First hole band in a continuum model of alternately twisted trilayer WSe₂ at 4.5°

Take a moiré period of 4.2 nm and a mass of 0.43 mₑ, rounded so that a wave p = (h, j), in reciprocal vectors 60° apart, costs 264|p|² = 264(h² + hj + j²) meV. Summing over g = (1, 0), (−1, 1), (0, −1), and with illustrative couplings, one valley's holes see −10 Σ cos(g·r + 145°) in layer 1, −20 Σ cos(g·r − 145°) in layer 2 and −10 Σ cos(g·r + 145°) in layer 3. Tunnelling out of layer 2 multiplies by −24 Σ exp(iq·r), over q = (−1/3, −1/3), (2/3, −1/3), (−1/3, 2/3). Bloch vector k has p = k + G + K in layers 1 and 3 and k + G − K in layer 2, with K = (1/3, 1/3). G is any reciprocal vector. With bands E₁(k) ≤ E₂(k) ≤ …, bound the first one's width W and the gap Δ = min E₂ − max E₁, and test whether the band is topological.

Bounds not marked as approximate are rounded outwards (lower ones down, upper ones up), scaled squared distances up and margins down. Percentages and bounds on W and Δ come from the printed numbers.

The potential is at least −54.4 and the tunnelling at most 101.9 in norm, so H ≥ 264|p|² − 156.3. Using that on the waves beyond a cutoff, in the Schur complement, gives a lower matrix to set against Ritz's. At Γ and ±K, combine each wave with its turns by 120°, which takes (1, 0) to (−1, 1), and by 240°, weighted by 1, ωᵐ and ω²ᵐ, with ω = exp(2πi/3). H conserves this rotation index m, and the waves with |p|² ≤ 1/3 give these small matrices:

k | m | layer: diagonal entry | size of coupling | lowest level ≤ | with more waves
Γ | 0 | 1: 88 − 10 cos 145° ≈ 96.19; 2: 88 − 20 cos 145° ≈ 104.38; 3: 88 − 10 cos 145° ≈ 96.19 | 48, 48 | 32.3 | [30.6, 30.7]
Γ | 1 | 1: 88 − 10 cos 265° ≈ 88.87; 2: 88 − 20 cos 265° ≈ 89.74; 3: 88 − 10 cos 265° ≈ 88.87 | 24, 24 | 55.4 | [51.0, 51.1]
Γ | 2 | 1: 88 − 10 cos 25° ≈ 78.94; 2: 88 − 20 cos 25° ≈ 69.87; 3: 88 − 10 cos 25° ≈ 78.94 | 24, 24 | 40.2 | [38.5, 38.6]
K | 0 | 1: 88 − 10 cos 145° ≈ 96.19; 2: 0; 3: 88 − 10 cos 145° ≈ 96.19 | 24√3, 24√3 | −27.8 | [−28.5, −28.4]
K | 1 | 1: 88 − 10 cos 25° ≈ 78.94; 3: 88 − 10 cos 25° ≈ 78.94 | 0 | 79.0 | [67.6, 67.7]
K | 2 | 1: 88 − 10 cos 265° ≈ 88.87; 3: 88 − 10 cos 265° ≈ 88.87 | 0 | 88.9 | [76.2, 76.3]
−K | 0 | 1: 0; 2: 88 − 20 cos 145° ≈ 104.38; 3: 0 | 24√3, 24√3 | −26.4 | [−27.1, −27.0]
−K | 1 | 2: 88 − 20 cos 25° ≈ 69.87 | – | 69.9 | [58.1, 58.2]
−K | 2 | 2: 88 − 20 cos 265° ≈ 89.74 | – | 89.8 | [77.0, 77.1]

In the whole zone |k| ≤ 1/√3, and one lower matrix serves for all levels below 69 if the omitted waves lie higher:

waves | omitted waves at least | upper − lower for E₁ and E₂ at the corners
36 | 264(√(13/3) − 1/√3)² − 156.3 ≈ 441 | up to about 0.027

The rotations and a mirror with complex conjugation leave 1/6 of the zone, a triangle with corners Γ = (0, 0), K′ = (2/3, −1/3) and K = (1/3, 1/3) (K′ is equivalent to −K). Cut it into cells, and let μ ≤ E₁ be the lower matrix's least eigenvalue. For any point c, μ − 264|k − c|² is concave in k, so its least value at the corners bounds the whole cell. With rounded entries, four triangles give E₁ ≥ −37.6:

corners | μ there | c | 264 × squared distance to c | least difference
Γ, (1/3, −1/6), (1/6, 1/6) | 30.6, −10.9, −12.1 | (0.25, 0.01) | 17.2, 6.2, 4.9 | −17.1
(1/6, 1/6), (1/3, −1/6), K | −12.1, −10.9, −28.5 | (0.33, 0.15) | 6.4, 26.2, 9.1 | −37.6
(1/3, −1/6), (1/2, 0), K | −10.9, −21.1, −28.5 | (0.33, 0.15) | 26.2, 6.9, 9.1 | −37.6
(1/3, −1/6), K′, (1/2, 0) | −10.9, −27.1, −21.1 | (0.61, −0.21) | 17.6, 3.1, 8.8 | −30.2

From above, freeze each cell's lowest state at its centre. Its energy is convex in k, so the corners prove E₁ ≤ 37.1:

corners | frozen state's energy there
Γ, (1/6, −1/12), (1/6, 1/6) | 37.1, 17.7, −5.7
(1/6, −1/12), (1/3, −1/6), (1/6, 1/6) | 12.4, −3.6, 3.9
(1/6, 1/6), (1/3, −1/6), K | −10.4, 17.0, −21.0
(1/3, −1/6), K′, K | −4.8, −10.0, 14.7

E₂ is bounded from below like E₁, after adding to the lower matrix a large multiple of the projector on the centre's lowest state, which has rank one. Conversely, E₁ ≤ −28.491 at K, E₁ ≥ 30.652 at Γ and E₂ ≤ −0.573 at K′, so Δ ≤ −31.225 and W ≥ 59.143. The slack is the distance to that, as a share of it. Now bisect the worst cell repeatedly, each half keeping its parent's bound if that is better. Here the corner values and distances aren't rounded.

triangles, at most | min E₁ ≥ | max E₁ ≤ | min E₂ ≥ | W ≤ | slack | time
4 | −37.4 | 37.1 | −0.6 | 74.5 | 26% | 83 ms
16 | −28.538 | 30.670 | −0.575 | 59.208 | 0.11% | 0.3 s

So 59.143 ≤ W ≤ 59.208 and −31.245 ≤ Δ ≤ −31.225 meV. The bands overlap in energy, so these bounds don't show that band 1 is separate, or decide its Chern number.

As the tunnelling varies from its 24 meV, these are the lowest state's m and the least margin by which it lies below the next:

tunnelling | Γ | K | −K
2 | 2, by 10 | 0, by 80 | 0, by 0.21
5 | 2, by 13 | 0, by 81 | 0, by 1.3
12 | 2, by 9.4 | 0, by 85 | 0, by 7.4
30 | 0, by 16 | 0, by 102 | 0, by 38

So bands 1 and 2 touch at Γ between 12 and 30.